Raising a lower bound a few operators at a time: 6 electrons in 5 orbitals of the singlet C[C]N=C=O with its N–C4 bond stretched to 1.35 Å

The singlet C₃H₃NO (SMILES C[C]N=C=O, with its heavy atoms numbered from the left), with its N–C4 bond stretched from 1.20 to 1.35 Å. Its heavy atoms lie in the xy plane. Bond lengths in Å: C4–O 1.16. We keep 6 electrons in 5 localized RHF/6-31G orbitals, and freeze the other 30. Filled in the mean field: 1 = σ(N–C4), 2 = π(N–C4), 3 = πz(C4–O). Empty: 4 = πz*(C4–O), 5 = σ*(N–C4).

Let a_p and b_p remove an up and a down electron from orbital p, and E_pq = a_p†a_q + b_p†b_q. Then H = Σ h_pq E_pq + ½ Σ (pq|rs) (E_pq E_rs − δ_qr E_ps) is defined by these rounded integrals, with h_pq = h_qp and (pq|rs) = (qp|rs) = (rs|pq). Any others are set to zero. That can drop small repulsion integrals, apart from their mean field, which we add to h. With that and the rounding, this H is only a model of the active space. Energies are in millihartree.
h11 = −3553, h22 = −2670, h33 = −2448, h44 = −2342, h55 = −2329, h12 = −19, h15 = −95, h25 = 58, h34 = −187
(11|11) = 754, (11|22) = 553, (11|33) = 323, (11|44) = 477, (11|55) = 698, (22|22) = 567, (22|33) = 272, (22|44) = 385, (22|55) = 554, (33|33) = 633, (33|44) = 495, (33|55) = 326, (44|44) = 537, (44|55) = 480, (55|55) = 723
(12|12) = 79, (13|13) = 7, (14|14) = 29, (15|15) = 143, (23|23) = 3, (24|24) = 15, (25|25) = 62, (34|34) = 134, (35|35) = 7, (45|45) = 36
(11|12) = 12, (11|15) = 54, (11|25) = −19, (11|34) = 97, (22|12) = −33, (22|15) = 58, (22|25) = 24, (22|34) = 65, (33|12) = 21, (33|15) = −49, (33|25) = −40, (33|34) = −118, (44|12) = 31, (44|15) = −53, (44|25) = −45, (44|34) = 24, (55|12) = 40, (55|15) = 65, (55|34) = 95
(12|15) = −32, (12|25) = −18, (12|34) = 12, (13|14) = 13, (13|23) = 3, (13|24) = 5, (13|35) = −6, (13|45) = −14, (14|23) = 5, (14|24) = 8, (14|35) = −12, (14|45) = −23, (15|25) = 58, (15|34) = −19, (23|24) = 6, (23|35) = −3, (23|45) = −7, (24|35) = −6, (24|45) = −15, (25|34) = −12, (35|45) = 15

E₀ is the lowest energy of this finite-basis H for N↑ = 3 up and N↓ = 3 down electrons. Write u_p = a_p†a_p and d_p = b_p†b_p for the occupations. ⟨H⟩ is linear in the moments, the expectation values of normal-ordered products, which make up the reduced density matrices (RDMs). As H is real, we can take the state to be real, so that a product and its adjoint have the same moment. We also average every state over exchanging up and down, so that ⟨d1⟩ = ⟨u1⟩ and so on. Minimizing ⟨H⟩ over all values of the moments that meet a chosen set of necessary conditions is a semidefinite program, and gives a lower bound (the variational 2-RDM method, or bootstrap).

The N-representability conditions that we impose are:
- Sum rules: ⟨(N↑ − 3)X⟩ = ⟨(N↓ − 3)X⟩ = 0, where X is 1, a_p†a_q or b_p†b_q.
- Box bounds: a product of occupations has a moment between 0 and 1, and any other moment is within ±0.5.
- ⟨A†A⟩ ≥ 0 for each single operator A that is a product of one or two creators or annihilators.
- The square O†O has ⟨O†O⟩ ≥ 0 for every real combination O of the operators in a chosen basis, so that their moment matrix ⟨A†B⟩ is positive semidefinite. It has a block for each way of changing N↑ and N↓, up to exchanging them: a†a (with b†b and 1), a†b, aa, ba, a†a†, a†b†, a and a†. Complete blocks give the P (pair), Q (hole pair) and G (particle–hole) conditions.

This H is small enough to diagonalize, so we do that first. To make a trial state, we take the main kets of the exact lowest state, and optimize and round their amplitudes. This trial state, which we don't normalize, gives an upper bound. In its kets, pq creates the singlet pair a_p†b_q† + a_q†b_p†, and pp creates a_p†b_p†.
ψ = 100|11 22 33⟩ − 12|11 22 44⟩ − 6|22 33 55⟩ − 4|11 33 55⟩ + 3|11 22 34⟩ + 3|12 33 55⟩ − |11 23 45⟩ − |13 22 45⟩ − |22 33 44⟩ + |22 44 55⟩
Its energy is U ≈ −11005.994, and its correlation energy, counted from its first ket, is 32. The orbitals hold 1.99, 1.99, 1.97, 0.03 and 0.01 electrons, each rounded separately. By the gap we mean U minus the lower bound, and by a gain or loss a rise or fall of the lower bound. We also solve with complete blocks beforehand, and use that bound and E₀ to judge our progress and decide when to stop.

We start from 35 operators, and add 12 by a quick search that, after each solve, takes the candidate with the highest estimated gain per operator. That gives this basis:
Complete blocks: a†a†, a†b†
Block ba: b1a1, b2a1, b4a1, b5a1, b2a2, b4a2, b5a2, b5a3, b4a4, b5a4, b4a5, b5a5
The bound is then −11026.65.

At each step we look for single operators or small groups that would rule out the current minimizer, and shortlist them, mainly by cheap estimates that use ψ. We try each candidate by solving again, and keep the one that raises the bound most per operator. Those that we show or work through are picked afterwards: the winner, and a sample that favours large gains and violations. Choices are made before rounding, and ties or very near ties are broken arbitrarily. Gains, losses and computed bounds follow from the rounded gaps, so a very small gain or loss shows as zero. Moments, matrix entries, weights and other diagnostics are each rounded from unrounded values, so they can disagree in the last digits, or show as zero when small. Numbers are computed in floating point unless they are called proved. Proved bounds are rounded outwards, and the windows between them come from the printed numbers, as do percentages. By the minimizer we mean the optimal moments, taken near their analytic centre if they aren't unique.

The dual solution is a certificate: it writes ⟨H⟩ as the bound plus nonnegative terms, such as weighted squares. A term's slack is its value in ψ, so the slacks add up to the gap and show where the bound, or ψ, falls short. In a tight certificate, an operator's square can therefore have a large weight only if the operator nearly annihilates ψ. A certificate's split into squares isn't unique, so squares that we quote in different places can come from different splits. If a square averages to −v at the minimizer, forcing it up to zero should raise the bound by about kv²/2, where k is its stiffness. A new operator often gains more than that, since it allows other squares too. One extra solve gives the stiffness of every square: 1/k = gᵀ(∇²Φ)⁻¹g, where g is the gradient of that average with respect to the independent moments, and Φ = −μ Σ log det is the interior-point solver's barrier, summed over the blocks and scalar inequalities, at the central path's point with μ = gap/200.

Step 1. The gap is 20.66. We try 19 candidates, and show 8.
Terms with most slack, taking at most one from each block: the square of a1†b1† + 0.66 a1†b2† + 0.66 a2†b1† + 0.4 a3†b4† + … with weight 236 has 5; the square of a1†a3† + 0.84 a2†a3† + 0.28 a3†a5† + 0.21 a1†a4† + … with weight 82 has 2.3; the square of b5a5 + 0.19 b5a1 + 0.09 b1a1 + 0.08 b4a4 + … with weight 561 has 2.0.
The off-diagonal moments that lower the minimizer's energy most, relative to ψ, are ⟨a3†a4⟩ = 0.045 (0.026 in ψ; coefficient −748 in ⟨H⟩, counting every term with this moment), ⟨d3a3†a4⟩ = 0.052 (0.029 in ψ; coefficient −472 in ⟨H⟩), ⟨a1†b2†b5a5⟩ = −0.07 (−0.03 in ψ; coefficient 232 in ⟨H⟩) and ⟨a1†b1†b5a5⟩ = −0.086 (−0.060 in ψ; coefficient 286 in ⟨H⟩).
add | lowest eigenvector of the enlarged matrix | eigenvalue −v | eigenvector's square in ψ | k | kv²/2 | gain
a3†a5, b5†b4 | 0.7 b5†b4 + 0.7 a3†a5 | −0.035 | 0.0087 | 1500 | 0.92 | 0.85
a1†b1, a1†b2 | 0.8 a1†b1 + 0.6 a1†b2 | −0.0044 | 0.00040 | 160000 | 1.5 | 2.23
b1a2 | b5a5 − 0.1 b5a2 + 0.1 b4a4 + 0.07 b1a2 + … | −0.0045 | 0.0046 | 210000 | 2.1 | 2.16
b4a3 | 0.7 b5a5 + 0.7 b4a3 + 0.06 b1a1 + 0.04 b2a1 + … | −0.042 | 0.0018 | 1600 | 1.4 | 1.32
b2a4 | 0.5 b5a4 + 0.5 b5a3 + 0.4 b4a5 − 0.3 b2a4 + … | −0.0022 | 0.0053 | 15000 | 0.04 | 0.12
b3a4 | 0.7 b5a5 + 0.7 b3a4 + 0.06 b1a1 + 0.04 b2a1 + … | −0.042 | 0.0018 | 1600 | 1.4 | 1.32
b1a5 | 0.7 b5a5 + 0.5 b5a1 + 0.5 b1a5 − 0.3 b4a4 + … | −0.0015 | 0.0031 | 52000 | 0.06 | 0.26
b2a5 | 0.8 b5a5 + 0.4 b5a1 − 0.3 b2a5 − 0.1 b4a4 + … | −0.00071 | 0.0029 | 170000 | 0.04 | 0.18
We keep b1a2, which takes a pair from σ(N–C4) and π(N–C4). The new certificate has b1a2 in the square of b5a5 + 0.23 b5a1 + 0.08 b1a1 + 0.05 b1a2 + …, with weight 653, and its cross terms with b1a2 supply 67 of the coefficient 232 of ⟨a1†b2†b5a5⟩ in ⟨H⟩.

Step 2. The gap is 18.50. We try 18 candidates, and show 8.
(a) The minimizer has ⟨a1†a2⟩ = −0.0065 (−0.0031 in ψ; coefficient −76 in ⟨H⟩) and ⟨u2⟩ = 0.991 (0.997 in ψ). For A = a1†b1 and B = a1†b2,
⟨A†A⟩ = ⟨u1⟩ − ⟨u1d1⟩ = 0
⟨A†B⟩ = ⟨a1†a2⟩ − ⟨d1a1†a2⟩ = −0.0045, ⟨B†B⟩ = ⟨u2⟩ − ⟨u1d2⟩ = 0.005
So O = A + 0.6B has ⟨O†O⟩ = −0.0036, against 0.00037 in ψ.
Adding a1†b1 and a1†b2 would give the enlarged matrix the lowest eigenvalue −0.0027, whose eigenvector's square has stiffness 280000, which suggests a gain of 1.0. They gain 1.30.
(b) The minimizer has ⟨a3†b4†b5a5⟩ = −0.042 (0.00 in ψ; coefficient 60 in ⟨H⟩), ⟨u3d4⟩ = 0.004 and ⟨u5d5⟩ = 0.02. For O = b3a4 + 0.9 b5a5,
⟨O†O⟩ = ⟨u3d4⟩ + 0.81⟨u5d5⟩ + 1.8⟨a3†b4†b5a5⟩ = 0.004 + 0.016 − 0.076 = −0.056, against 0.0068 in ψ.
Adding b3a4 would give eigenvalue −0.039 and stiffness 1700, so we expect 1.3. It gains 1.27.
(c) The minimizer has ⟨a1†b5†b4a4⟩ = 0.007 (0.000 in ψ; coefficient −92 in ⟨H⟩), ⟨a3†b3†b4a4⟩ = −0.138 (−0.118 in ψ; coefficient 268 in ⟨H⟩), ⟨u1d5⟩ = 0.009, ⟨u3d3⟩ = 0.98, ⟨u4d4⟩ = 0.0141 and ⟨a1†b5†b3a3⟩ = 0.00. For O = b4a4 − 0.4 b5a1 + 0.1 b3a3,
⟨O†O⟩ = ⟨u4d4⟩ + 0.16⟨u1d5⟩ + 0.01⟨u3d3⟩ − 0.8⟨a1†b5†b4a4⟩ + 0.2⟨a3†b3†b4a4⟩ − 0.08⟨a1†b5†b3a3⟩ = 0.0141 + 0.0014 + 0.0098 − 0.0056 − 0.0276 + 0.0000 = −0.0079, against 0.0010 in ψ.
Adding b3a3 would give eigenvalue −0.011 and stiffness 23000, so we expect 1.4. It gains 1.64.
Gains from other candidates: a3†a4, b1†b5 and b4†b3 → 1.37; a1†b5, a3†b4 and a4†b3 → 1.25; b1a3 → 0.51; b2a3 → 0.50; b4a3 → 1.27.
We keep b3a3, which takes a pair from πz(C4–O). To see why b4a4 and b3a3 go together, note that b4a4|11 22 44⟩ = b3a3|11 22 33⟩. These kets have amplitudes −12 and 100 in ψ, so they cancel in b4a4 + 0.12 b3a3. Its square averages to 0.00015 in ψ, against 0.014 for b4a4 alone. The new certificate has b3a3 in the square of b4a4 + 0.24 b5a5 + 0.14 b3a3 − 0.12 b5a1 + …, with weight 310, and its cross terms with b3a3 supply 84 of the coefficient 268 of ⟨a3†b3†b4a4⟩ in ⟨H⟩.

Step 3. The gap is 16.86. We try 17 candidates, and show 6.
Slack in each block or other part of the certificate, leaving out any that rounds to zero: single operators 0.6, ba 3.9, a†a† 3.4, a†b† 9.0.
The minimizer has ⟨a1†a3†a5a4⟩ = −0.085 (0.00 in ψ; coefficient 28 in ⟨H⟩), ⟨u3⟩ = 0.98, ⟨u4⟩ = 0.019, ⟨u5⟩ = 0.015, ⟨u1u5⟩ = 0.007, ⟨u3u4⟩ = 0, ⟨a1†b4†b3a5⟩ = 0.001 and ⟨a3†b3†b4a4⟩ = −0.132. For O = a3†a4 − b1†b5 + 0.2 b4†b3,
⟨O†O⟩ = [⟨u4⟩ − ⟨u3u4⟩] + [⟨u5⟩ − ⟨u1u5⟩] + 0.04[⟨u3⟩ − ⟨u3u4⟩] − 2⟨a1†b4†b3a5⟩ + 0.4⟨a3†b3†b4a4⟩ + 0.4⟨a1†a3†a5a4⟩ = 0.019 + 0.008 + 0.039 − 0.002 − 0.053 − 0.034 = −0.023, against 0.012 in ψ.
Adding a3†a4, b1†b5 and b4†b3 would give eigenvalue −0.011 and stiffness 19000, so we expect 1.1. They gain 1.63.
Other candidates:
add | eigenvector | −v | in ψ | k | kv²/2 | gain
a1†b1, a1†b2 | 0.9 a1†b1 + 0.5 a1†b2 | −0.0025 | 0.00026 | 270000 | 0.84 | 0.94
b1a3 | 0.7 b5a4 + 0.4 b4a5 + 0.4 b5a3 − 0.06 b1a3 + … | −0.0031 | 0.0054 | 74000 | 0.36 | 0.59
b3a4 | 0.7 b3a4 + 0.7 b5a5 − 0.2 b4a4 + 0.05 b1a1 + … | −0.027 | 0.0005 | 2300 | 0.84 | 1.78
b4a3 | 0.7 b4a3 + 0.7 b5a5 − 0.2 b4a4 + 0.05 b1a1 + … | −0.027 | 0.0005 | 2300 | 0.84 | 1.78
b2a4 | 0.6 b5a4 + 0.5 b5a3 + 0.3 b4a5 − 0.3 b2a4 + … | −0.0018 | 0.0049 | 23000 | 0.04 | 0.17
We keep b3a4, which takes a pair from πz(C4–O) and πz*(C4–O). Since b3a4 takes an electron from the nearly empty πz*(C4–O), it nearly annihilates ψ, and its square averages to only 0.0012 there. The new certificate has b3a4 in the square of b4a4 − 0.32 b5a5 − 0.29 b3a4 − 0.23 b5a1 + …, with weight 303, and its cross terms with b3a4 supply 56 of the coefficient 60 of ⟨a3†b4†b5a5⟩ in ⟨H⟩.

Step 4. The gap is 15.08. We try 16 candidates, and show 4.
Off the diagonal, the energy is lowered most by ⟨a1†b1†b5a5⟩ = −0.081 (−0.060 in ψ; coefficient 286 in ⟨H⟩), ⟨a3†b3†b4a4⟩ = −0.134 (−0.118 in ψ; coefficient 268 in ⟨H⟩) and ⟨a1†b3†b4a5⟩ = 0.06 (0.01 in ψ; coefficient −76 in ⟨H⟩).
Gains from some candidates: a1†a5, a4†a3, b3†b4 and b5†b1 → 2.35; a1†b1 and a1†b2 → 0.74; a1†b1 and a3†b3 → 0.79; b1a3 and b2a3 → 0.88.
A larger group can help where its members can't. So when progress is slow, we may also add many of a block's operators at once, and repeatedly drop those that the certificate needs least. Of the groups along the way that are small enough for one step (never over 14) and keep over 15% of the gain that the pruning starts with, we take the one that gains most per operator. Blocks that are hardly violated or lack fewer than four operators are left out. A dash means that the operators added gain too little to be worth pruning, or that pruning left no such group.
block | lowest eigenvalue if complete | missing operators | gain from all | group left by pruning | its gain | per operator
a†a | −0.088 | 51 | 10.47 | a4†a3, a5†a1, a5†a2, b1†b5, b3†b4, b5†b1 | 4.94 | 0.82
a†b | −0.017 | 25 | 3.96 | a1†b1, a1†b2, a3†b3 | 2.01 | 0.67
ba | −0.016 | 10 | 1.48 | b1a3, b2a3 | 0.88 | 0.44
We keep a4†a3, a5†a1, a5†a2, b1†b5, b3†b4 and b5†b1.

Step 5. The gap is 10.14. We try 31 candidates, and show 9.
Terms with most slack: the square of a1†b3† + a3†b1† + 0.94 a1†b4† + 0.94 a4†b1† + … with weight 45 has 1.6; the square of b3†b4 − 0.31 b1†b5 + 0.14 a4†a3 − 0.05 a5†a2 + … with weight 422 has 1.5; the square of a2†a3† + 0.31 a3†a5† − 0.18 a1†a4† + 0.07 a4†a5† + … with weight 155 has 0.7.
Off the diagonal, the energy is lowered most by ⟨a3†a4⟩ = 0.039 (0.026 in ψ; coefficient −748 in ⟨H⟩), ⟨d3a3†a4⟩ = 0.045 (0.029 in ψ; coefficient −472 in ⟨H⟩), ⟨a3†b3†b4a4⟩ = −0.135 (−0.118 in ψ; coefficient 268 in ⟨H⟩) and ⟨a1†b3†b5a4⟩ = 0.07 (0.01 in ψ; coefficient −48 in ⟨H⟩).
The minimizer has ⟨a2†a3†a5a4⟩ = −0.05 (0.00 in ψ; coefficient 24 in ⟨H⟩) and ⟨a2†b4†b3a5⟩ = 0.004 (0.000 in ψ; coefficient −48 in ⟨H⟩). For A = a2†a5, B = b3†b4 and C = a4†a3,
⟨A†A⟩ = ⟨u5⟩ − ⟨u2u5⟩ = 0.004
⟨A†B⟩ = ⟨a2†b4†b3a5⟩ = 0.004, ⟨B†B⟩ = ⟨u4⟩ − ⟨u3u4⟩ = 0.021
⟨A†C⟩ = −⟨a2†a3†a5a4⟩ = 0.052, ⟨B†C⟩ = ⟨a3†b3†b4a4⟩ = −0.135, ⟨C†C⟩ = ⟨u3⟩ − ⟨u3u4⟩ = 0.98
So O = A − 0.9B − 0.2C has ⟨O†O⟩ = −0.016, against 0.012 in ψ.
Adding a2†a5 would give eigenvalue −0.012 and stiffness 8100, so we expect 0.58. It gains 0.89.
Other candidates:
add | eigenvector | −v | in ψ | k | kv²/2 | gain
a1†a5 | 0.7 b3†b4 − 0.7 a1†a5 + 0.1 a4†a3 − 0.07 b5†b1 + … | −0.0071 | 0.0035 | 12000 | 0.30 | 0.54
d2 | b3†b4 + 0.1 a4†a3 + 0.1 b1†b5 − 0.04 d2 + … | −0.0019 | 0.0024 | 240000 | 0.43 | 0.59
b5†b2 | b3†b4 + 0.1 a4†a3 − 0.05 b5†b2 − 0.03 b5†b1 + … | −0.0028 | 0.0058 | 99000 | 0.39 | 0.62
d5 | b3†b4 − 0.3 d5 + 0.1 a4†a3 − 0.03 a5†a2 + … | −0.00092 | 0.0033 | 170000 | 0.07 | 0.19
a1†b5, a3†b4, a4†b3 | 0.7 a3†b4 − 0.7 a1†b5 − 0.1 a4†b3 | −0.0088 | 0.0059 | 16000 | 0.62 | 0.65
b1a3 | 0.7 b4a5 + 0.5 b5a3 + 0.5 b5a4 − 0.06 b1a3 + … | −0.0027 | 0.0046 | 48000 | 0.17 | 0.25
b2a3 | 0.7 b5a4 + 0.5 b4a5 + 0.4 b5a3 − 0.04 b2a3 + … | −0.0018 | 0.0039 | 92000 | 0.15 | 0.20
b3a5 | 0.7 b3a5 + 0.7 b5a3 + 0.2 b5a4 + 0.2 b4a5 + … | −0.011 | 0.0061 | 5500 | 0.33 | 0.31
We keep a2†a5, which moves an electron from σ*(N–C4) to π(N–C4). Since a2†a5 puts an electron into the nearly full π(N–C4), it nearly annihilates ψ, and its square averages to only 0.0025 there. The new certificate has a2†a5 in the square of b1†b5 − 0.5 b3†b4 + 0.25 a2†a5 − 0.09 a4†a3 + …, with weight 466, and its cross terms with a2†a5 supply 21 of the coefficient 24 of ⟨a2†a3†a5a4⟩ in ⟨H⟩.

Step 6. The gap is 9.25. We try 29 candidates, and show 8.
(a) The minimizer has ⟨a3†b3†b4a4⟩ = −0.134 (−0.118 in ψ; coefficient 268 in ⟨H⟩) and ⟨a1†a4†a5a3⟩ = 0.0053 (0.0021 in ψ; coefficient 20 in ⟨H⟩). For A = b3†b4, B = b1†b5, C = a4†a3 and D = d3,
⟨A†A⟩ = ⟨u4⟩ − ⟨u3u4⟩ = 0.02090
⟨A†B⟩ = −⟨a1†a4†a5a3⟩ = −0.00532, ⟨B†B⟩ = ⟨u5⟩ − ⟨u1u5⟩ = 0.0063
⟨A†C⟩ = ⟨a3†b3†b4a4⟩ = −0.1339, ⟨B†C⟩ = ⟨a1†b3†b4a5⟩ = 0.0194, ⟨C†C⟩ = ⟨u3⟩ − ⟨u3u4⟩ = 0.978
⟨A†D⟩ = ⟨a3†a4⟩ = 0.0349, ⟨B†D⟩ = ⟨u3a1†a5⟩ = 0.011, ⟨C†D⟩ = ⟨d3a3†a4⟩ = 0.040, ⟨D†D⟩ = ⟨u3⟩ = 0.98
So O = A + 0.5B + 0.13C − 0.05D has ⟨O†O⟩ = −0.00072, against 0.0011 in ψ.
Adding d3 would give eigenvalue −0.0017 and stiffness 260000, so we expect 0.38. It gains 0.54.
(b) The minimizer has ⟨a1†b3†b5a4⟩ = 0.07 (0.01 in ψ; coefficient −48 in ⟨H⟩) and ⟨a1†b4†b5a3⟩ = −0.003 (0.002 in ψ; coefficient −56 in ⟨H⟩). For A = a1†b5, B = a3†b4 and C = a4†b3,
⟨A†A⟩ = ⟨u5⟩ − ⟨u1d5⟩ = 0.006
⟨A†B⟩ = −⟨a1†b4†b5a3⟩ = 0.003, ⟨B†B⟩ = ⟨u4⟩ − ⟨u3d4⟩ = 0.019
⟨A†C⟩ = −⟨a1†b3†b5a4⟩ = −0.066, ⟨B†C⟩ = −⟨a3†b3†b4a4⟩ = 0.134, ⟨C†C⟩ = ⟨u3⟩ − ⟨u3d4⟩ = 0.98
So O = A − B + 0.2C has ⟨O†O⟩ = −0.022, against 0.011 in ψ.
Adding a1†b5, a3†b4 and a4†b3 would give eigenvalue −0.010 and stiffness 21000, so we expect 1.1. They gain 0.68.
Gains from other candidates: the constant → 0.48; a1†a5 → 0.42; u2 → 0.48; u3 → 0.49; d1 → 0.42; b3a5 → 0.17.
We keep d3, which counts the down electrons in πz(C4–O). The new certificate has d3 in the square of b3†b4 + 0.35 b1†b5 + 0.13 a4†a3 − 0.03 d3 + …, with weight 421.

Step 7. The gap is 8.71. We try 29 candidates, and show 7.
Slack by part: single operators 0.2, a†a 1.1, ba 1.2, a†a† 0.9, a†b† 5.3.
(a) The minimizer has ⟨a3†b5†b3a5⟩ = −0.013 (0.000 in ψ; coefficient 14 in ⟨H⟩) and ⟨u3d5⟩ = 0.003 (0.007 in ψ). For O = b5a3 + b3a5,
⟨O†O⟩ = 2⟨u3d5⟩ + 2⟨a3†b5†b3a5⟩ = 0.0060 − 0.0260 = −0.0200, against 0.014 in ψ.
Adding b3a5 would give eigenvalue −0.010 and stiffness 3500, so we expect 0.18. It gains 0.15.
(b) The minimizer has ⟨a1†a3†a5a4⟩ = −0.024 (0.000 in ψ; coefficient 28 in ⟨H⟩) and ⟨a1†b4†b3a5⟩ = 0.0030 (0.0000 in ψ; coefficient −76 in ⟨H⟩). For A = a1†a5, B = b3†b4, C = a4†a3 and D = b5†b1,
⟨A†A⟩ = ⟨u5⟩ − ⟨u1u5⟩ = 0.0064
⟨A†B⟩ = ⟨a1†b4†b3a5⟩ = 0.0030, ⟨B†B⟩ = ⟨u4⟩ − ⟨u3u4⟩ = 0.0200
⟨A†C⟩ = −⟨a1†a3†a5a4⟩ = 0.024, ⟨B†C⟩ = ⟨a3†b3†b4a4⟩ = −0.130, ⟨C†C⟩ = ⟨u3⟩ − ⟨u3u4⟩ = 0.98
⟨A†D⟩ = ⟨a1†b1†b5a5⟩ = −0.067, ⟨B†D⟩ = −⟨a1†a3†a5a4⟩ = 0.024, ⟨C†D⟩ = ⟨a1†b4†b3a5⟩ = 0.00, ⟨D†D⟩ = ⟨u1⟩ − ⟨u1u5⟩ = 0.99
So O = A − 0.9B − 0.1C + 0.09D has ⟨O†O⟩ = −0.0091, against 0.0029 in ψ.
Adding a1†a5 would give eigenvalue −0.0071 and stiffness 14000, so we expect 0.35. It gains 0.51.
Gains from other candidates: a3†a4 and b4†b3 → 0.66; b1†b2 → 0.10; d5 → 0.11; a1†b5, a3†b4 and a4†b3 → 0.55; b3a1 → 0.24.
We keep a1†a5, which moves an electron from σ*(N–C4) to σ(N–C4). The operator a1†a5 − 1.4 a2†a5 puts an electron into the combination of orbitals φ1 − 1.4φ2 (where φ_p is orbital p), which already holds 1.00 up electrons. So its square averages to only 0.0011 in ψ, against 0.0046 for a1†a5 alone. The new certificate has a1†a5 in the square of b1†b5 + 0.68 b3†b4 − 0.25 a1†a5 + 0.24 a2†a5 + 0.07 a4†a3 + …, with weight 373, and its cross terms with a1†a5 supply 13 of the coefficient 28 of ⟨a1†a3†a5a4⟩ in ⟨H⟩.

Step 8. The gap is 8.20. We try 30 candidates, and show 13.
(a) The minimizer has ⟨a3†b5†b3a5⟩ = −0.012 (0.000 in ψ; coefficient 14 in ⟨H⟩) and ⟨u3d5⟩ = 0.003 (0.007 in ψ). For O = b5a3 + b3a5,
⟨O†O⟩ = 2⟨u3d5⟩ + 2⟨a3†b5†b3a5⟩ = 0.0060 − 0.0240 = −0.0180, against 0.014 in ψ.
Adding b3a5 would give eigenvalue −0.0091 and stiffness 2700, so we expect 0.11. It gains 0.10.
(b) The minimizer has ⟨u3a1†a5⟩ = 0.009 (0.000 in ψ; coefficient −172 in ⟨H⟩). For A = b1†b5, B = d3, C = u2 and D = a5†a1,
⟨A†A⟩ = ⟨u5⟩ − ⟨u1u5⟩ = 0.00633
⟨A†B⟩ = ⟨u3a1†a5⟩ = 0.00900, ⟨B†B⟩ = ⟨u3⟩ = 0.9807
⟨A†C⟩ = ⟨d2a1†a5⟩ = 0.00245, ⟨B†C⟩ = ⟨u2d3⟩ = 0.9793, ⟨C†C⟩ = ⟨u2⟩ = 0.9957
⟨A†D⟩ = ⟨a1†b1†b5a5⟩ = −0.0672, ⟨B†D⟩ = ⟨d3a1†a5⟩ = 0.003, ⟨C†D⟩ = ⟨u2a1†a5⟩ = 0.002, ⟨D†D⟩ = ⟨u1⟩ − ⟨u1u5⟩ = 0.99
So O = A − 0.36B + 0.35C + 0.07D has ⟨O†O⟩ = −0.00076, against 0.0034 in ψ.
Adding u2 would give eigenvalue −0.0020 and stiffness 120000, so we expect 0.24. It gains 0.34.
Gains from other candidates: u1 → 0.35; u3 → 0.34; u4 → 0.09; d1 → 0.38; d2 → 0.41; b5†b2 → 0.17; d5 → 0.12; a1†b5, a3†b4 and a4†b3 → 0.45; a3†b4, a4†b3 and a5†b1 → 0.41; b2a3 → 0.19; b4a3 → 0.03.
We keep d2, which counts the down electrons in π(N–C4).

Step 9. The gap is 7.79. We try 31 candidates, and show 9.
(a) The minimizer has ⟨a3†b5†b3a5⟩ = −0.011 (0.000 in ψ; coefficient 14 in ⟨H⟩) and ⟨u3d5⟩ = 0.003 (0.007 in ψ). For O = b5a3 + b3a5,
⟨O†O⟩ = 2⟨u3d5⟩ + 2⟨a3†b5†b3a5⟩ = 0.0060 − 0.0220 = −0.0160, against 0.014 in ψ.
Adding b3a5 would give eigenvalue −0.0086 and stiffness 2900, so we expect 0.11. It gains 0.09.
(b) The minimizer has ⟨a2†b3†b4a5⟩ = 0.031 (0.010 in ψ; coefficient −48 in ⟨H⟩). For A = b2†b5, B = b3†b4, C = a4†a3 and D = a5†a2,
⟨A†A⟩ = ⟨u5⟩ − ⟨u2u5⟩ = 0.0038
⟨A†B⟩ = −⟨a2†a4†a5a3⟩ = −0.0021, ⟨B†B⟩ = ⟨u4⟩ − ⟨u3u4⟩ = 0.0187
⟨A†C⟩ = ⟨a2†b3†b4a5⟩ = 0.031, ⟨B†C⟩ = ⟨a3†b3†b4a4⟩ = −0.127, ⟨C†C⟩ = ⟨u3⟩ − ⟨u3u4⟩ = 0.98
⟨A†D⟩ = ⟨a2†b2†b5a5⟩ = −0.050, ⟨B†D⟩ = ⟨a2†b3†b4a5⟩ = 0.031, ⟨C†D⟩ = −⟨a2†a4†a5a3⟩ = 0.00, ⟨D†D⟩ = ⟨u2⟩ − ⟨u2u5⟩ = 0.99
So O = A − 0.9B − 0.14C + 0.1D has ⟨O†O⟩ = −0.0044, against 0.0055 in ψ.
Adding b2†b5 would give eigenvalue −0.0045 and stiffness 8400, so we expect 0.09. It gains 0.30.
(c) The minimizer has ⟨u5⟩ = 0.010 and ⟨u3u5⟩ = 0.009. For O = a3†a5 + b3†b5,
⟨O†O⟩ = 2[⟨u5⟩ − ⟨u3u5⟩] + 2⟨a3†b5†b3a5⟩ = 0.002 − 0.022 = −0.020, against 0.0006 in ψ.
Adding a3†a5 and b3†b5 would give eigenvalue −0.010 and stiffness 2500, so we expect 0.13. They gain 0.05, though neither helps alone.
Gains from other candidates: u3, u5 and d5 → 0.22; b5†b2 → 0.17; a1†b5, a3†b4 and a4†b3 → 0.44; b3a1 → 0.26; b3a2 → 0.13; b1a4 → 0.02.
We keep b2†b5, which moves an electron from σ*(N–C4) to π(N–C4). Note that b2†b5|11 33 55⟩ = a5†a2|11 22 33⟩. These kets have amplitudes −4 and 100 in ψ, so they cancel in b2†b5 + 0.04 a5†a2. Its square averages to 0.0010 in ψ, against 0.0025 for b2†b5 alone. The new certificate has b2†b5 in the square of b2†b5 + 0.42 b1†b5 + 0.35 a2†a5 + 0.07 a5†a2 + …, with weight 293, and its cross terms with b2†b5 supply 39 of the coefficient 124 of ⟨a2†b2†b5a5⟩ in ⟨H⟩.

Step 10. The gap is 7.49. We try 31 candidates, and show 8.
Terms with most slack: the square of a1†b4† + a4†b1† + 0.66 a1†b3† + 0.66 a3†b1† + … with weight 65 has 1.5; the square of b5a4 + 0.79 b5a3 − 0.64 b4a1 + 0.58 b4a5 + … with weight 61 has 0.6.
(a) The minimizer has ⟨a1†b3†b5a4⟩ = 0.07 (0.01 in ψ; coefficient −48 in ⟨H⟩). For A = a1†b5, B = a3†b4, C = a4†b3 and D = a5†b1,
⟨A†A⟩ = ⟨u5⟩ − ⟨u1d5⟩ = 0.006
⟨A†B⟩ = −⟨a1†b4†b5a3⟩ = −0.001, ⟨B†B⟩ = ⟨u4⟩ − ⟨u3d4⟩ = 0.017
⟨A†C⟩ = −⟨a1†b3†b5a4⟩ = −0.066, ⟨B†C⟩ = −⟨a3†b3†b4a4⟩ = 0.128, ⟨C†C⟩ = ⟨u3⟩ − ⟨u3d4⟩ = 0.98
⟨A†D⟩ = −⟨a1†b1†b5a5⟩ = 0.07, ⟨B†D⟩ = −⟨a1†b3†b5a4⟩ = −0.07, ⟨C†D⟩ = −⟨a1†b4†b5a3⟩ = 0.00, ⟨D†D⟩ = ⟨u1⟩ − ⟨u1d5⟩ = 0.99
So O = A − B + 0.2C − 0.1D has ⟨O†O⟩ = −0.032, against 0.0074 in ψ.
Adding a1†b5, a3†b4, a4†b3 and a5†b1 would give eigenvalue −0.015 and stiffness 11000, so we expect 1.2. They gain 1.26.
(b) The minimizer has ⟨a3†b5†b3a5⟩ = −0.010 (0.000 in ψ; coefficient 14 in ⟨H⟩) and ⟨u3d5⟩ = 0.002 (0.007 in ψ). For O = b5a3 + b3a5,
⟨O†O⟩ = 2⟨u3d5⟩ + 2⟨a3†b5†b3a5⟩ = 0.0040 − 0.0200 = −0.0160, against 0.014 in ψ.
Adding b3a5 would give eigenvalue −0.0080 and stiffness 3200, so we expect 0.10. It gains 0.09. The new minimizer satisfies this square mainly by moving ⟨a3†b5†b3a5⟩ from −0.0102 to −0.0020.
(c) The minimizer has ⟨u5⟩ = 0.010 and ⟨u3u5⟩ = 0.009. For O = a3†a5 + b3†b5,
⟨O†O⟩ = 2[⟨u5⟩ − ⟨u3u5⟩] + 2⟨a3†b5†b3a5⟩ = 0.0020 − 0.0200 = −0.0180, against 0.0006 in ψ.
Adding a3†a5 and b3†b5 would give eigenvalue −0.010 and stiffness 2700, so we expect 0.14. They gain 0.03, though neither helps alone.
Gains from other candidates: u3 → 0.01; u3, u5 and d5 → 0.20; d4 → 0.06; b3a1 → 0.22; b1a3 → 0.20.
We keep a1†b5, a3†b4, a4†b3 and a5†b1. Note that a1†b5|22 33 55⟩ = −a5†b1|11 22 33⟩. These kets have amplitudes −6 and 100 in ψ, so they cancel in a1†b5 − 0.06 a5†b1. Its square averages to 0.0010 in ψ, against 0.0046 for a1†b5 alone. The new certificate has a5†b1 in the square of a3†b4 − 0.63 a1†b5 − 0.15 a4†b3 + 0.07 a5†b1, with weight 112, and its cross terms with a5†b1 supply −16 of the coefficient −48 of ⟨a1†b3†b5a4⟩ in ⟨H⟩.

Step 11. The gap is 6.23. We try 29 candidates, and show 9.
Off the diagonal, the energy is lowered most by ⟨a3†b3†b4a4⟩ = −0.127 (−0.118 in ψ; coefficient 268 in ⟨H⟩), ⟨a2†b2†b5a5⟩ = −0.054 (−0.039 in ψ; coefficient 124 in ⟨H⟩) and ⟨a1†b1†b4a4⟩ = −0.038 (−0.010 in ψ; coefficient 58 in ⟨H⟩).
add | eigenvector | −v | in ψ | k | kv²/2 | gain
u3 | 0.6 b1†b5 + 0.5 b2†b5 − 0.3 u3 + 0.3 a1†a5 + … | −0.00037 | 0.00082 | 110000 | 0.01 | 0.03
b4†b3 | 0.7 b2†b5 + 0.6 b1†b5 + 0.3 a1†a5 − 0.04 b4†b3 + … | −0.0016 | 0.0023 | 160000 | 0.20 | 0.45
d5 | 0.8 a1†a5 − 0.4 a2†a5 − 0.4 b3†b4 + 0.2 d5 + … | −0.00035 | 0.00058 | 180000 | 0.01 | 0.06
a2†b5 | 0.7 a3†b4 − 0.7 a2†b5 − 0.1 a4†b3 + 0.04 a5†b1 + … | −0.0053 | 0.0030 | 7800 | 0.11 | 0.24
a2†b5, a5†b2 | 0.7 a3†b4 − 0.7 a2†b5 − 0.2 a1†b5 − 0.1 a4†b3 + … | −0.012 | 0.0038 | 5100 | 0.37 | 0.79
a4†b4 | 0.8 a4†b4 + 0.6 a1†b5 + 0.05 a3†b4 − 0.03 a5†b1 + … | −0.0025 | 0.00075 | 10000 | 0.03 | 0.08
a5†b2 | 0.9 a3†b4 − 0.5 a1†b5 − 0.1 a4†b3 + 0.06 a5†b2 + … | −0.0042 | 0.0025 | 58000 | 0.51 | 0.73
b3a2 | 0.8 b5a4 + 0.5 b4a5 − 0.2 b4a1 − 0.05 b3a2 + … | −0.0020 | 0.0033 | 26000 | 0.05 | 0.20
b3a5 | 0.7 b5a3 + 0.7 b3a5 − 0.08 b4a1 − 0.05 b4a5 + … | −0.0032 | 0.0069 | 3600 | 0.02 | 0.02
We keep a5†b2, which moves an electron from π(N–C4) to σ*(N–C4) and flips its spin.

Step 12. The gap is 5.50. We try 30 candidates.
Slack by part: single operators 0.2, a†a 1.0, a†b 0.3, ba 1.3, a†a† 0.7, a†b† 2.0.
Terms with most slack: the square of b1†b5 + 0.52 b2†b5 + 0.41 a1†a5 − 0.12 b3†b4 + … with weight 731 has 0.9; the square of a1†b1† + 0.54 a2†b2† + 0.34 a3†b3† + 0.21 a1†b2† + … with weight 258 has 0.8; the square of b5a4 + 0.71 b5a3 − 0.54 b4a1 + 0.51 b4a5 + … with weight 77 has 0.6.
As a check, we then solve for each operator not yet in block a†a, with these gains: the constant → 0.02; u1 → 0.03; a1†a2 → 0.01; a1†a3 → 0.00; a1†a4 → 0.00; a2†a1 → 0.02; u2 → 0.02; a2†a3 → 0.00; a2†a4 → 0.00; a3†a1 → 0.00; a3†a2 → 0.00; u3 → 0.02; a3†a4 → 0.24; a3†a5 → 0.00; a4†a1 → 0.00; a4†a2 → 0.00; u4 → 0.06; a4†a5 → 0.00; a5†a3 → 0.00; a5†a4 → 0.00; u5 → 0.10; d1 → 0.02; b1†b2 → 0.02; b1†b3 → 0.00; b1†b4 → 0.00; b2†b1 → 0.02; b2†b3 → 0.00; b2†b4 → 0.00; b3†b1 → 0.00; b3†b2 → 0.00; b3†b5 → 0.00; b4†b1 → 0.00; b4†b2 → 0.00; b4†b3 → 0.47; d4 → 0.14; b4†b5 → 0.00; b5†b2 → 0.36; b5†b3 → 0.00; b5†b4 → 0.00; d5 → 0.05.
The best of these is also the best of our candidates. We keep b4†b3, which moves an electron from πz(C4–O) to πz*(C4–O).

In tables, O combines the new operators, and perhaps some already in the basis, so that its square has a negative average at the minimizer.

Steps 13 and 14, showing only what we keep:
step | gap | add | O | ⟨O†O⟩ | in ψ | gain
13 | 5.03 | a2†b5, a4†b4, a5†b5 | a4†b4 + 0.6 a2†b5 + 0.6 a5†b5 | −0.0061 | 0.0015 | 0.62
14 | 4.41 | u4 | b1†b5 − 0.4 u4 + 0.3 d2 − 0.3 d3 + 0.06 a5†a1 + 0.03 a5†a2 | −0.0013 | 0.00060 | 0.19

Step 15. The gap is 4.22. We try 38 candidates, and show 4.
Off the diagonal, the energy is lowered most by ⟨a3†b3†b4a4⟩ = −0.124 (−0.118 in ψ; coefficient 268 in ⟨H⟩), ⟨a1†b1†b4a4⟩ = −0.038 (−0.010 in ψ; coefficient 58 in ⟨H⟩), ⟨a2†b2†b5a5⟩ = −0.051 (−0.039 in ψ; coefficient 124 in ⟨H⟩) and ⟨a1†b3†b4a5⟩ = 0.026 (0.010 in ψ; coefficient −76 in ⟨H⟩).
Gains from some candidates: u1, a1†a2 and b2†b1 → 0.33; u5, d4 and d5 → 0.11; a1†b1, a1†b2, a2†b1 and a3†b3 → 0.48; a2†b2 → 0.04.
We again try pruning whole blocks.
block | lowest eigenvalue if complete | missing operators | gain from all | group left by pruning | its gain | per operator
a†a | −0.0077 | 38 | 1.95 | u1, a1†a2, u5, d1, b2†b1 | 0.69 | 0.14
a†b | −0.0036 | 17 | 0.54 | a1†b1, a1†b2 | 0.28 | 0.14
ba | −0.0021 | 10 | 0.14 | – | – | –
We keep a1†b1 and a1†b2.

Step 16, showing only what we keep:
step | gap | add | O | ⟨O†O⟩ | in ψ | gain
16 | 3.94 | a3†b3 | a1†b1 + 0.7 a3†b3 + 0.5 a1†b2 | −0.0024 | 0.00050 | 0.13

Step 17. The gap is 3.81. We try 33 candidates, and show 6.
Terms with most slack: the square of b1†b5 + 0.81 b2†b5 + 0.24 a1†a5 − 0.1 b3†b4 + … with weight 527 has 0.5; the square of a1†b4† + a4†b1† + 0.6 a2†b4† + 0.6 a4†b2† + … with weight 25 has 0.5; the square of b4a4 + 0.27 b5a5 − 0.16 b5a1 − 0.15 b3a4 + … with weight 213 has 0.33.
Gains from some candidates: u1 and d5 → 0.05; b5†b2 → 0.09; d5 → 0.03; a2†b1 → 0.07; a2†b2 → 0.08; b3a1, b1a3 and b2a3 → 0.00.
We again try pruning whole blocks.
block | lowest eigenvalue if complete | missing operators | gain from all | group left by pruning | its gain | per operator
a†a | −0.0068 | 38 | 1.72 | u1, a1†a2, a1†a3, a5†a4, b1†b3, b2†b1, b5†b4 | 0.76 | 0.11
a†b | −0.0014 | 14 | 0.13 | – | – | –
ba | −0.00074 | 10 | 0.04 | – | – | –
We keep u1, a1†a2, a1†a3, a5†a4, b1†b3, b2†b1 and b5†b4.

With 34 operators added, the bound is −11009.04 and the gap is 3.05. We stop here to keep the program small.

To judge what completing one block would gain, we can add up kv²/2 over the negative eigenvectors that it would have at the last minimizer:
block | lowest eigenvalue | Σ kv²/2 | gain
a†a | −0.0042 | 0.66 | 0.96
a†b | −0.0015 | 0.05 | 0.14
aa | 0.0001 | 0 | 0.00
ba | −0.00014 | 0.01 | 0.02
Completing every block, which gives all of P, Q and G, would leave a gap of 2.047. Adding the T1 and T2 conditions as well, ⟨O†O + OO†⟩ ≥ 0 for every cubic O, would leave 0.564.

To see which of the first 16 choices still matter, we take each out of the final basis in turn:
operators | gain when added | loss if removed now
b1a2 | 2.16 | 0.19
b3a3 | 1.64 | 0.66
b3a4 | 1.78 | 0.98
a4†a3, a5†a1, a5†a2, b1†b5, b3†b4, b5†b1 | 4.94 | 6.96
a2†a5 | 0.89 | 0.14
d3 | 0.54 | 0.36
a1†a5 | 0.51 | 0.28
d2 | 0.41 | 0.15
b2†b5 | 0.30 | 0.77
a1†b5, a3†b4, a4†b3, a5†b1 | 1.26 | 2.77
a5†b2 | 0.73 | 0.55
b4†b3 | 0.47 | 0.35
a2†b5, a4†b4, a5†b5 | 0.62 | 0.87
u4 | 0.19 | 0.31
a1†b1, a1†b2 | 0.28 | 0.70
a3†b3 | 0.13 | 0.39

The sum-of-squares certificate for the conditions that we chose, rounded to rational numbers and verified in exact arithmetic, proves E₀ ≥ −11009.04. These are some of its main squares:
weight | operator | slack
698 | a1†b1† + 0.37 a2†b2† + 0.25 a1†b2† + 0.25 a2†b1† + … | 0.32
567 | b1†b5 + 0.33 b2†b5 + 0.2 a2†a5 + 0.17 b2†b1 + … | 0.27
562 | a3†b3† − 0.39 a3†b4† − 0.39 a4†b3† + 0.1 a4†b4† + … | 0.09
305 | a1†b5 − 0.35 a5†b5 + 0.17 a2†b5 − 0.15 a3†b4 + … | 0.12
229 | a3†b4 + 0.35 a4†b4 − 0.2 a5†b5 − 0.14 a4†b3 + … | 0.12
169 | b4a4 − 0.37 b5a1 − 0.35 b3a4 − 0.24 b5a2 + … | 0.13
Note that a3†b3†|11 22 44⟩ = a4†b4†|11 22 33⟩. These kets have amplitudes −12 and 100 in ψ, so they cancel in a3†b3† + 0.12 a4†b4†. Its square averages to 0.00006 in ψ, against 0.014 for a3†b3† alone.

With the trial state, we have proved −11009.04 ≤ E₀ ≤ −11005.99, a window of 3.05, or 10% of ψ's correlation energy. Our earlier diagonalization gave E₀ ≈ −11006.56, so the lower bound is off by 2.48 and the upper by 0.57.